The Jordan–Wigner solution of a cluster–Ising model on a hexagon

Each site has a spin ½ with Pauli matrices X, Y, Z, and a string is a product of these. Enclose the lowest eigenvalue E₀ of
  (a) H = X₁Z₂X₃ + X₂Z₃X₄ + X₃Z₄X₅ + X₄Z₅X₆ + X₁X₅Z₆ + Z₁X₂X₆ + 2Y₁Y₂ + 2Y₂Y₃ + 2Y₃Y₄ + 2Y₄Y₅ + 2Y₅Y₆ + 2Y₁Y₆
  (b) H = −X₁Z₂X₃ − X₂Z₃X₄ − X₃Z₄X₅ − X₄Z₅X₆ − X₁X₅Z₆ + 2Z₁X₂X₆ − 2Y₁Y₂ + 2Y₂Y₃ − 2Y₃Y₄ − 2Y₄Y₅ + 2Y₅Y₆ − 2Y₁Y₆

Bounds, including intermediate ones, are rounded outwards (lower ones down, upper ones up). Percentages come from the rounded numbers as printed.

(a) Let aⱼ = Z₁⋯Zⱼ₋₁Xⱼ and bⱼ = Z₁⋯Zⱼ₋₁Yⱼ, which all anticommute and square to 1. The parity Π = Z₁Z₂Z₃Z₄Z₅Z₆ commutes with H. Then X₁Z₂X₃ = ia₃b₁, X₂Z₃X₄ = ia₄b₂, X₃Z₄X₅ = ia₅b₃, X₄Z₅X₆ = ia₆b₄, X₁X₅Z₆ = −ia₁b₅Π, Z₁X₂X₆ = −ia₂b₆Π, Y₁Y₂ = ia₁b₂, Y₂Y₃ = ia₂b₃, Y₃Y₄ = ia₃b₄, Y₄Y₅ = ia₄b₅, Y₅Y₆ = ia₅b₆, Y₁Y₆ = −ia₆b₁Π. So H = Σ Mⱼₖ iaⱼbₖ in each sector. Rotating the a's and the b's separately makes M diagonal, so the levels are Σ ±ε over its singular values ε. The level −Σε has Π = sign det M, and each change of a sign flips Π.

For Π = 1, M = [[0, 2, 0, 0, −1, 0], [0, 0, 2, 0, 0, −1], [1, 0, 0, 2, 0, 0], [0, 1, 0, 0, 2, 0], [0, 0, 1, 0, 0, 2], [−2, 0, 0, 1, 0, 0]] and MMᵀ = [[5, 0, 0, 0, 0, 0], [0, 5, 0, 0, 0, 0], [0, 0, 5, 0, 0, 0], [0, 0, 0, 5, 0, 0], [0, 0, 0, 0, 5, 0], [0, 0, 0, 0, 0, 5]], with characteristic polynomial x⁶ − 30x⁵ + 375x⁴ − 2500x³ + 9375x² − 18750x + 15625 = (x − 5)⁶. Its roots x = ε² give
  ε² = 5, so ε = √5, six times
As det M = 125, no mode need be excited. The lowest level is −√5 − √5 − √5 − √5 − √5 − √5 = −6√5 ≈ −13.4164.

For Π = −1, M = [[0, 2, 0, 0, 1, 0], [0, 0, 2, 0, 0, 1], [1, 0, 0, 2, 0, 0], [0, 1, 0, 0, 2, 0], [0, 0, 1, 0, 0, 2], [2, 0, 0, 1, 0, 0]] and MMᵀ = [[5, 0, 0, 4, 0, 0], [0, 5, 0, 0, 4, 0], [0, 0, 5, 0, 0, 4], [4, 0, 0, 5, 0, 0], [0, 4, 0, 0, 5, 0], [0, 0, 4, 0, 0, 5]], with characteristic polynomial x⁶ − 30x⁵ + 327x⁴ − 1540x³ + 2943x² − 2430x + 729 = (x − 9)³(x − 1)³. Its roots x = ε² give
  ε² = 9, so ε = 3, three times
  ε² = 1, so ε = 1, three times
As det M = −27, no mode need be excited. The lowest level is −1 − 1 − 1 − 3 − 3 − 3 = −12.

So E₀ = −6√5 ≈ −13.4164, and the ground state has Π = 1. The term-by-term bound, −18, is 34% too low.

(b) For Π = 1, M = [[0, −2, 0, 0, 1, 0], [0, 0, 2, 0, 0, −2], [−1, 0, 0, −2, 0, 0], [0, −1, 0, 0, −2, 0], [0, 0, −1, 0, 0, 2], [2, 0, 0, −1, 0, 0]] and MMᵀ = [[5, 0, 0, 0, 0, 0], [0, 8, 0, 0, −6, 0], [0, 0, 5, 0, 0, 0], [0, 0, 0, 5, 0, 0], [0, −6, 0, 0, 5, 0], [0, 0, 0, 0, 0, 5]], with characteristic polynomial x⁶ − 33x⁵ + 414x⁴ − 2530x³ + 7725x² − 10125x + 2500 = (x − 5)⁴(x² − 13x + 4). Its roots x = ε² give
  ε² = 5, so ε = √5, four times
  ε² = 13/2 − 3√17/2, so 0.561 < ε < 0.562
  ε² = 13/2 + 3√17/2, so 3.561 < ε < 3.562
As det M = 50, no mode need be excited. The lowest level is at least −0.562 − √5 − √5 − √5 − √5 − 3.562 = −1031/250 − 4√5 ≥ −13.069 and at most −13.066.

For Π = −1, M = [[0, −2, 0, 0, −1, 0], [0, 0, 2, 0, 0, 2], [−1, 0, 0, −2, 0, 0], [0, −1, 0, 0, −2, 0], [0, 0, −1, 0, 0, 2], [−2, 0, 0, −1, 0, 0]] and MMᵀ = [[5, 0, 0, 4, 0, 0], [0, 8, 0, 0, 2, 0], [0, 0, 5, 0, 0, 4], [4, 0, 0, 5, 0, 0], [0, 2, 0, 0, 5, 0], [0, 0, 4, 0, 0, 5]], with characteristic polynomial x⁶ − 33x⁵ + 414x⁴ − 2434x³ + 6669x² − 7533x + 2916 = (x − 9)³(x − 4)(x − 1)². Its roots x = ε² give
  ε² = 9, so ε = 3, three times
  ε² = 4, so ε = 2
  ε² = 1, so ε = 1, twice
As det M = −54, no mode need be excited. The lowest level is −1 − 1 − 2 − 3 − 3 − 3 = −13.

So −13.069 ≤ E₀ ≤ −13.066, and the ground state has Π = 1. The term-by-term bound, −19, is 45% deeper than this lower bound.